Ising model on the square-hexagon-dodecagon lattice, with J₁, J₁′, J₂, J₄ and J₅

The infinite square-hexagon-dodecagon lattice has sites (1,−4), (3,−4), (4,−3), (4,−1), (−4,1), (3,1), (4,2), (−4,3), (1,3), (−3,4), (−1,4), (2,4), repeated with periods (5,5) and (−5,10), with metric R² = x² + xy + y². Each site has a spin σ = ±1, and H = Σ J σᵢσⱼ, counting each pair once, with couplings labelled by symmetry class.

class | R² | example | pairs per site
1 | 3 | (3,1) to (4,2) | 1/2
1′ | 3 | (4,−1) to (3,1) | 1/2
2 | 4 | (3,1) to (1,3) | 1/2
4 | 9 | (3,1) to (6,1) | 1
5 | 12 | (7,−1) to (3,1) | 1/2

Bound the ground-state energy per site, E₀, for (J₁, J₁′, J₂, J₄, J₅) = (20, 2, 15, 15, 21), (3, 2, −3, 1, −2), (5, 2, 3, 5, −4) and (−6, 5, −4, 1, 1).

With spatial averages C = ⟨σᵢσⱼ⟩, the energy per site is E = (1/2)J₁C₁ + (1/2)J₁′C₁′ + (1/2)J₂C₂ + J₄C₄ + (1/2)J₅C₅. An inequality that holds in every state of a small cluster can be averaged over all the cluster's symmetry images. That makes it a linear constraint on these moments in any configuration, periodic or not. Below, a, b, c, … are the values on a cluster's sites, in order, and brackets give the classes of their pairs. Each step adds a constraint that the last optimum violates, and minimizes E again. The steps were picked from a wider search, with the final certificate known.

For (20, 2, 15, 15, 21), E = 10C₁ + C₁′ + (15/2)C₂ + 15C₄ + (21/2)C₅. Term by term, E ≥ −44 at the moments (C₁, C₁′, C₂, C₄, C₅) = (−1, −1, −1, −1, −1).
On the right triangle a (7,−1), b (3,1), c (4,2) [bc in class 1; ac in 4; ab in 5], ⟨(a+b+c)²⟩ = 3 + 2C₁ + 2C₄ + 2C₅ ≥ 1, as the sum is odd, so L₁ = 1 + C₁ + C₄ + C₅ ≥ 0. It was −2 at the last optimum; now linear programming gives E ≥ −24 at (1, −1, −1, −1, −1).
On the equilateral triangle a (6,−2), b (3,1), c (6,1) [all pairs in class 4], (a+b+c)² ≥ 1 gives L₂ = 1 + 3C₄ ≥ 0. It was −2; now E ≥ −62/3 at (1/3, −1, −1, −1/3, −1).
On (4,−1), (3,1), (6,1) [ab in 1′; bc in 4; ac in 5], (a+b+c)² ≥ 1 gives L₃ = 1 + C₁′ + C₄ + C₅ ≥ 0. It was −4/3; now E ≥ −20 at (−1, −1, −1, −1/3, 1/3).
On (4,−1), (3,1), (4,2) [bc in 1; ab in 1′; ac in 4], (a+b+c)² ≥ 1 gives L₄ = 1 + C₁ + C₁′ + C₄ ≥ 0. It was −4/3; now E ≥ −59/3 at (−1/3, −1/3, −1, −1/3, −1/3).
On a (4,−1), b (7,−1), c (3,1), d (6,1), e (4,2) [bd, ce in 1; ac, de in 1′; ab, ae, be, cd in 4; ad, bc in 5], ⟨(a+b+c+d+e)²⟩ = 5 + 4C₁ + 4C₁′ + 8C₄ + 4C₅ ≥ 1, so L₅ = 1 + C₁ + C₁′ + 2C₄ + C₅ ≥ 0. It was −2/3; now E ≥ −58/3 at (1/3, 1/3, −1, −1/3, −1).
The certificate is E + 58/3 = 9L₁ + (4/3)L₂ + L₅ + (15/2)(1 + C₂) + (1/2)(1 + C₅), in which no term is negative. From above, a search of periodic cells suggests σ = −1 only where 5x + y ≡ 1, 4, 8, 13, 17, 22, 26, 29 mod 30 (24-site cell). Per cell 4 of 12, 4 of 12, 12 of 12, 16 of 24 and 12 of 12 pairs are antiparallel, which matches the optimum, so E₀ = −58/3.
Relative to the ordering energy (a uniformly random configuration’s energy minus this one’s), 58/3, the gap went 128%, 24%, 6.9%, 3.4%, 1.7%, 0, and dropping one constraint reopens it to 40% (L₁), 14% (L₂) or 1.7% (L₅). For general couplings the multipliers are (J₁ − J₁′)/2 on L₁, (2J₄ − J₁ − J₁′)/6 on L₂, J₁′/2 on L₅, J₂/2 on (1 + C₂) and (J₅ − J₁)/2 on (1 + C₅). Varying J₂ alone, the proof holds for J₂ ≥ 0.

For (3, 2, −3, 1, −2), E = (3/2)C₁ + C₁′ − (3/2)C₂ + C₄ − C₅. With L₁ to L₅, E ≥ −4 at (−1, −1, 1, 1, 1).
On the sites of L₁, (b+c−a)² ≥ 1 gives L₆ = 1 + C₁ − C₄ − C₅ ≥ 0. It was −2; now E ≥ −11/3 at (−1/3, −1/3, 1, −1/3, 1).
The certificate is E + 11/3 = (1/6)L₂ + L₄ + (1/2)L₆ + (3/2)(1 − C₂) + (1/2)(1 − C₅). Take σ = −1 only where x + y ≡ 0 mod 2 (24-site cell). Per cell 8 of 12, 8 of 12, 0 of 12, 16 of 24 and 0 of 12 pairs are antiparallel, which matches the optimum, so E₀ = −11/3.
Relative to the ordering energy, 11/3, the gap went 9.1%, 0, and dropping one constraint reopens it to 9.1% (L₂), 18% (L₄) or 9.1% (L₆). The simpler choice of σ = −1 only at (4,−3), (4,−1), (3,1), (6,1), (8,1), (1,3), with periods (5,5), (−5,10) (12-site cell) has moments (−1, 1/3, 1, −1/3, 1/3), so the certificate's nonzero term is 1 − C₅ = 2/3, and it lies (1/2)·(2/3) = 1/3 above the lower bound.

For (5, 2, 3, 5, −4), E = (5/2)C₁ + C₁′ + (3/2)C₂ + 5C₄ − 2C₅. With L₁ to L₆, E ≥ −19/3 at (−1/3, −1/3, −1, −1/3, 1).
The certificate is E + 19/3 = (11/6)L₂ + L₄ + (3/2)L₆ + (3/2)(1 + C₂) + (1/2)(1 − C₅). Take σ = −1 only where x − y ≡ 1, 2 mod 6 (24-site cell). Per cell 8 of 12, 8 of 12, 12 of 12, 16 of 24 and 0 of 12 pairs are antiparallel, which matches the optimum, so E₀ = −19/3.
Relative to the ordering energy, 19/3, dropping one constraint reopens the gap to 58% (L₂), 11% (L₄) or 16% (L₆). As C₁ = −1/3 + (1/3)L₂ + L₆ − (1 − C₅), any configuration within ε of E₀ has −1/3 − 2ε ≤ C₁ ≤ −1/3 + (2/3)ε.

For (−6, 5, −4, 1, 1), E = −3C₁ + (5/2)C₁′ − 2C₂ + C₄ + (1/2)C₅. With L₁ to L₆, E ≥ −23/3 at (1, −1, 1, −1/3, 1/3).
On the sites of L₄, (a+b−c)² ≥ 1 gives L₇ = 1 − C₁ + C₁′ − C₄ ≥ 0. It was −2/3; now E ≥ −19/3 at (1, −1/3, 1, −1/3, −1/3).
The certificate is E + 19/3 = (5/6)L₂ + (1/2)L₃ + 2L₇ + (1 − C₁) + 2(1 − C₂). Take σ = +1 only where 2x + y ≡ 2, 13 mod 15 (12-site cell). Per cell 0 of 6, 4 of 6, 0 of 6, 8 of 12 and 4 of 6 pairs are antiparallel, which matches the optimum, so E₀ = −19/3.
Relative to the ordering energy, 19/3, the gap went 21%, 0, and dropping one constraint reopens it to 26% (L₂), 5.3% (L₃) or 21% (L₇). For general couplings the multipliers are (J₁′ + 2J₄ − 2J₅)/6 on L₂, J₅/2 on L₃, (J₁′ − J₅)/2 on L₇, (J₅ − J₁ − J₁′)/2 on (1 − C₁) and −J₂/2 on (1 − C₂). Varying J₅ alone, the proof holds for 0 ≤ J₅ ≤ 7/2.

The searches whose results were kept took under 0.01 s, with candidate clusters and inequalities already listed.